Superlattice of three kinds of layer, with ε₁, ε₂, ε₃, ε₄, ε₅, ε₆ and ε₇

An infinite stack has layers of kinds A, B and C. A bracket is 1 if the layers that end at i match it, forwards or backwards, and 0 otherwise, where a dot matches any layer. The energy is the sum over i of w = ε₁[B] + ε₂[AB] + ε₃[AC] + ε₄[BC] + ε₅[A.C] + ε₆[B.B] + ε₇[B.C]. Bound the least energy per layer, E₀, over all sequences, for (ε₁, ε₂, ε₃, ε₄, ε₅, ε₆, ε₇) = (−1, 2, −1, −2, −1, 2, 2), (3, 9, −1, −8, 6, 6, 6) and (1, −5, −3, −5, −5, −1, 2).

A sequence is a walk v → v′ on 9 states, the last two symbols, and w(x) is the cost of appending x. For any function u, u(v′) − u(v) telescopes, so E₀ ≥ min [w + u(v′) − u(v)] over all steps. Any cycle's mean cost is an upper bound, and the best u reaches the minimum mean cycle.

For (−1, 2, −1, −2, −1, 2, 2), no step is cheaper than appending C to AB, so E₀ ≥ −2 − 1 = −3. Let fₖ(v) = min [w + fₖ₋₁(v′)], with f₀ = 0, be the least cost of k steps from v.

v | w(A) | w(B) | w(C) | f₁ | f₂ | f₃ | f₄ | f₅
AA | 0 | 1 | −2 | −2 | −5 | −7 | −8 | −10
AB | 2 | −1 | −3 | −3 | −4 | −6 | −8 | −10
AC | −1 | −3 | −1 | −3 | −5 | −6 | −8 | −10
BA | 0 | 3 | 1 | 0 | −2 | −5 | −7 | −8
BB | 2 | 1 | 0 | 0 | −1 | −3 | −5 | −7
BC | −1 | −1 | 2 | −1 | −3 | −5 | −7 | −9
CA | −1 | 3 | −1 | −1 | −4 | −6 | −8 | −9
CB | 1 | 1 | −2 | −2 | −3 | −5 | −7 | −9
CC | −2 | −1 | 0 | −2 | −3 | −6 | −8 | −10

Cutting the walk into free pieces of k steps gives E₀ ≥ min fₖ/k = −3, −5/2, −7/3, −2, −2. Karp's algorithm finds the cycle (AACBC), which gives E₀ ≤ −9/5, leaving gaps of 28%, 16%, 12%, 4.7%, 4.7%. Gaps are relative to the full range of the energy per layer, from the minimum to the maximum mean cycle, 43/10. Take u = min [fₖ + (9/5)k] over k = 0 to 5. Then no excess Δ = w + u(v′) − u(v) + 9/5 is negative:

v | u | Δ(A) | Δ(B) | Δ(C)
AA | −8/5 | 9/5 | 16/5 | 0
AB | −6/5 | 5 | 2 | 0
AC | −7/5 | 7/5 | 0 | 6/5
BA | 0 | 1/5 | 18/5 | 7/5
BB | 0 | 19/5 | 14/5 | 9/5
BC | 0 | 0 | 3/5 | 14/5
CA | −4/5 | 0 | 22/5 | 1/5
CB | −1/5 | 3 | 3 | 0
CC | −1 | 0 | 8/5 | 9/5

Δ vanishes along BC → CA → AA → AC → CB → BC, which repeats (AACBC), so E₀ = (ε₁ + 2ε₃ + 2ε₄ + 2ε₅)/5 = −9/5. No other cycle ties. A cheapest fault, …(AACBC) ACBC (AACBC)…, pays 1/5 on CA → AC. Now vary ε₃ alone. As E₀ is concave, certificates at the crossings and limits (not shown) prove the whole table.

a ground state | E₀ | range
(AC) | ε₃ | ε₃ ≤ −5/2
(ACBC) | (2ε₃ − 5)/4 | −5/2 ≤ ε₃ ≤ −3/2
(AACBC) | (2ε₃ − 7)/5 | −3/2 ≤ ε₃ ≤ −1/4
(BC) | −3/2 | ε₃ ≥ −1/4

For (3, 9, −1, −8, 6, 6, 6), no step is cheaper than appending C to CB, so E₀ ≥ −8.

v | w(A) | w(B) | w(C) | f₁ | f₂ | f₃ | f₄
AA | 0 | 12 | 5 | 0 | 0 | −8 | −9
AB | 9 | 3 | −2 | −2 | −3 | −9 | −10
AC | −1 | −5 | 6 | −5 | −13 | −14 | −20
BA | 0 | 18 | 5 | 0 | 0 | −8 | −9
BB | 9 | 9 | −2 | −2 | −3 | −9 | −10
BC | −1 | 1 | 6 | −1 | −7 | −8 | −15
CA | 6 | 18 | −1 | −1 | −6 | −14 | −15
CB | 15 | 9 | −8 | −8 | −9 | −15 | −16
CC | 5 | 1 | 0 | 0 | −7 | −8 | −14

So E₀ ≥ min fₖ/k = −8, −13/2, −5, −5. Karp's algorithm finds the cycle (ACBC), which gives E₀ ≤ −15/4, leaving gaps of 25%, 16%, 7.2%, 7.2%. Gaps are relative to the full range, 69/4. Take u = min [fₖ + (15/4)k] over k = 0 to 4. Then no excess Δ = w + u(v′) − u(v) + 15/4 is negative:

v | u | Δ(A) | Δ(B) | Δ(C)
AA | 0 | 15/4 | 63/4 | 13/4
AB | 0 | 51/4 | 27/4 | 7/4
AC | −11/2 | 11/2 | 0 | 61/4
BA | 0 | 15/4 | 87/4 | 13/4
BB | 0 | 51/4 | 51/4 | 7/4
BC | 0 | 0 | 1/2 | 39/4
CA | −11/4 | 25/2 | 49/2 | 0
CB | −17/4 | 23 | 17 | 0
CC | 0 | 6 | 1/2 | 15/4

Δ vanishes along BC → CA → AC → CB → BC, which repeats (ACBC), so E₀ = (ε₁ + 2ε₃ + 2ε₄)/4 = −15/4. No other cycle ties. A cheapest fault, …(ACBC) BC (ACBC)…, pays 1/2 on BC → CB. Now vary ε₆ alone.

a ground state | E₀ | range
(B) | 3 + ε₆ | ε₆ ≤ −19
(BC) | (ε₆ − 13)/2 | −19 ≤ ε₆ ≤ 11/2
(ACBC) | −15/4 | ε₆ ≥ 11/2

For (1, −5, −3, −5, −5, −1, 2), no step is cheaper than appending C to AB, so E₀ ≥ −5 − 5 = −10.

v | w(A) | w(B) | w(C) | f₁ | f₂ | f₃ | f₄
AA | 0 | −4 | −8 | −8 | −14 | −22 | −29
AB | −5 | 1 | −10 | −10 | −15 | −25 | −30
AC | −3 | −4 | −5 | −5 | −14 | −19 | −29
BA | 0 | −5 | −1 | −5 | −15 | −20 | −30
BB | −5 | 0 | −3 | −5 | −10 | −20 | −25
BC | −3 | −5 | 2 | −5 | −15 | −20 | −30
CA | −5 | −2 | −3 | −5 | −13 | −19 | −27
CB | −10 | 3 | −5 | −10 | −15 | −25 | −30
CC | −8 | −2 | 0 | −8 | −13 | −21 | −27

So E₀ ≥ min fₖ/k = −10, −15/2, −25/3, −15/2. Karp's algorithm finds the cycle (ABCB), which gives E₀ ≤ −15/2, leaving gaps of 33%, 0, 11%, 0. Gaps are relative to the full range, 15/2. Take u = min [fₖ + (15/2)k] over k = 0 to 4. Then no excess Δ = w + u(v′) − u(v) + 15/2 is negative:

v | u | Δ(A) | Δ(B) | Δ(C)
AA | −1/2 | 15/2 | 3/2 | 0
AB | −5/2 | 5 | 11 | 0
AC | 0 | 9/2 | 1 | 2
BA | 0 | 7 | 0 | 13/2
BB | 0 | 5/2 | 15/2 | 9/2
BC | 0 | 9/2 | 0 | 9
CA | 0 | 2 | 3 | 9/2
CB | −5/2 | 0 | 13 | 5
CC | −1/2 | 0 | 7/2 | 15/2

Δ vanishes along CB → BA → AB → BC → CB, which repeats (ABCB), so E₀ = (ε₁ + ε₂ + ε₄ + ε₅ + ε₆)/2 = −15/2. No other cycle ties. A cheapest fault, …(ABCB) CB (ABCB)…, pays 5 on CB → BC. Now vary ε₇ alone.

a ground state | E₀ | range
(BBCC) | ε₇ − 2 | ε₇ ≤ −7
(ABCC) | (ε₇ − 11)/2 | −7 ≤ ε₇ ≤ −13/3
(ABCBACC) | (2ε₇ − 45)/7 | −13/3 ≤ ε₇ ≤ −15/4
(ABCB) | −15/2 | ε₇ ≥ −15/4